Entropy of multiple bonds with restricted valence on the square lattice

Each edge of the infinite square lattice has a bond order from 0 to 2, and the four orders at a vertex must sum to 2, 3 or 8. All such assignments have weight 1. Bound κ = lim Z^(1/N), where Z sums these weights on a rectangle of N vertices, with the outgoing edges free. The entropy per vertex is ln κ.

Bounds are rounded outwards (lower ones down, upper ones up), and the gaps between them come from the printed numbers.

Let λₙ and μₙ be the growth factors of Z per row on an open strip and on a cylinder, with rows of n vertices. Building Z column by column instead uses a matrix S that is symmetric, because the weights are mirror symmetric. Rayleigh's principle for S, with half of a strip as trial vector, gives κ^(n−m) ≥ λₙ/λₘ for even m < n, and tr Sⁿ gives κⁿ ≤ μₙ for even n (Calkin–Wilf).

Each growth factor is the top eigenvalue of a transfer matrix T, in which a row stands for the n edges that lead to the next. Rows equivalent under spatial symmetry form one class. Entry (i, j) sums the weights of all rows of class j that can follow one of class i. Rows that are forbidden, or that nothing can follow, are left out.

With no vertices a row is one free edge, so λ₀ = 3.
Strip of 1, on 0, 1, 2: T = [5 5 3; 5 3 1; 3 1 1] has the characteristic factor x³ − 9x² − 12x + 12, so λ₁ ≈ 10.073.
Strip of 2, on 00, 01, 02, 11, 12, 22: T = [9 16 8 9 12 5; 8 13 7 6 7 2; 4 7 7 2 3 0; 9 12 4 5 4 1; 6 7 3 2 1 0; 5 4 0 1 0 1] maps (57, 44, 23, 39, 22, 14) to (2086, 1605, 841, 1430, 819, 514), so 1605/44 ≤ λ₂ ≤ 819/22. Numerically, λ₂ ≈ 36.620.
Cylinder of 2, joined both ways round, on 00, 01, 02, 11, 12, 22: T = [5 6 0 5 4 3; 3 5 2 2 3 1; 0 2 3 0 1 0; 5 4 0 3 2 1; 2 3 1 1 1 0; 3 2 0 1 0 1] maps (14, 9, 2, 10, 5, 5) to (209, 131, 29, 151, 72, 75), so 72/5 ≤ μ₂ ≤ 151/10. Numerically, μ₂ ≈ 14.802.
Strip of 3, on 000, 001, 002, 010, 011, 012, 020, 021, 022, 101, 102, 111, 112, 121, 122, 202, 212, 222: T = [16 30 16 12 30 22 5 16 14 12 10 16 20 12 20 1 5 8; 15 20 7 15 27 14 8 19 13 5 2 10 8 10 12 0 1 3; 8 7 4 11 14 6 7 13 8 1 4 3 3 4 3 3 2 0; 12 30 22 5 16 14 1 4 4 16 20 12 20 4 8 5 8 4; 15 27 14 8 19 13 2 6 5 10 8 10 12 4 6 1 3 2; 11 14 6 7 13 8 2 5 4 3 3 4 3 2 2 2 0 0; 5 16 14 1 4 4 4 4 0 12 20 4 8 1 0 8 4 0; 8 19 13 2 6 5 2 1 0 10 12 4 6 0 0 3 2 0; 7 13 8 2 5 4 0 0 2 4 3 2 2 0 1 0 0 0; 12 10 2 16 20 6 12 20 8 1 0 5 2 8 6 0 0 1; 5 2 4 10 8 3 10 12 3 0 3 1 2 3 1 1 1 0; 16 20 6 12 20 8 4 8 4 5 2 8 6 4 4 0 1 1; 10 8 3 10 12 3 4 6 2 1 2 3 1 2 1 1 0 0; 12 20 8 4 8 4 1 0 0 8 6 4 4 0 0 1 1 0; 10 12 3 4 6 2 0 0 1 3 1 2 1 0 0 0 0 0; 1 0 6 5 2 4 8 6 0 0 2 0 2 1 0 0 0 0; 5 2 4 8 6 0 4 4 0 0 2 1 0 1 0 0 0 0; 8 6 0 4 4 0 0 0 0 1 0 1 0 0 0 0 0 1] maps (46, 35, 18, 35, 32, 18, 17, 17, 11, 25, 12, 27, 15, 18, 11, 6, 8, 7) to (6051, 4639, 2392, 4612, 4178, 2406, 2279, 2296, 1476, 3285, 1611, 3582, 1972, 2335, 1469, 775, 1049, 905), so 775/6 ≤ λ₃ ≤ 2296/17. Numerically, λ₃ ≈ 132.13.
Cylinder of 3, on 000, 001, 002, 011, 012, 022, 111, 112, 122, 222: T = [4 12 9 12 18 3 4 12 9 4; 4 11 7 10 12 3 4 8 6 2; 3 7 4 6 8 4 2 3 2 0; 4 10 6 9 10 2 3 6 4 1; 3 6 4 5 7 2 1 2 1 0; 1 3 4 2 4 0 0 1 0 0; 4 12 6 9 6 0 4 6 3 1; 4 8 3 6 4 1 2 2 1 0; 3 6 2 4 2 0 1 1 0 0; 4 6 0 3 0 0 1 0 0 1] maps (58, 47, 28, 40, 23, 11, 40, 26, 17, 15) to (2660, 2154, 1275, 1841, 1060, 509, 1844, 1184, 784, 689), so 1275/28 ≤ μ₃ ≤ 509/11. Numerically, μ₃ ≈ 45.887.

Each eigenvalue lies between a Rayleigh quotient and the largest ratio (Tv)ᵢ/vᵢ of a positive vector (Collatz–Wielandt), and what follows uses those enclosures unrounded, or the exact values. The table skips some odd n, takes the best m, and gives the least gap so far in ln κ over the entropy, Δ ≈ 1.29 per vertex.
n | m | κ ≥ | κ ≤ | gap/Δ | time
1 | 0 | 3.3576 | – | – | <0.01 s
2 | 0 | 3.4938 | 3.8473 | 7.5% | <0.01 s
3 | 2 | 3.6081 | – | 5.0% | <0.01 s
4 | 2 | 3.6136 | 3.6360 | 0.48% | <0.01 s
5 | 4 | 3.6188 | – | 0.37% | <0.01 s
6 | 4 | 3.6191 | 3.6217 | 0.056% | 0.01 s
8 | 6 | 3.61950 | 3.61990 | 0.0086% | 0.1 s
10 | 8 | 3.619535 | 3.619608 | 0.0016% | 0.8 s
12 | 10 | 3.619538 | 3.619553 | 0.00032% | 13 s

Parity matters here: λ₂/λ₁ = 3.635 exceeds κ and μ₃^(1/3) = 3.580 is below κ. The trial vector may also weight the states 0, 1, 2 along each side of the strip: (6, 5, 3) lifts √(λ₂/λ₀) from 3.4938 to 3.6010, and (3, 4, 1) lifts √(λ₄/λ₂) from 3.61369 to 3.61926.

Altogether 1.2863463 ≤ ln κ ≤ 1.2863506. With activities exp(∓0.005/2) for state 2, μ₁₂ gives κ ≤ 3.617261 and κ ≤ 3.621850. By convexity, with κ ≥ 3.619538, its share ρ of the edges obeys 0.1258 ≤ ρ ≤ 0.1278.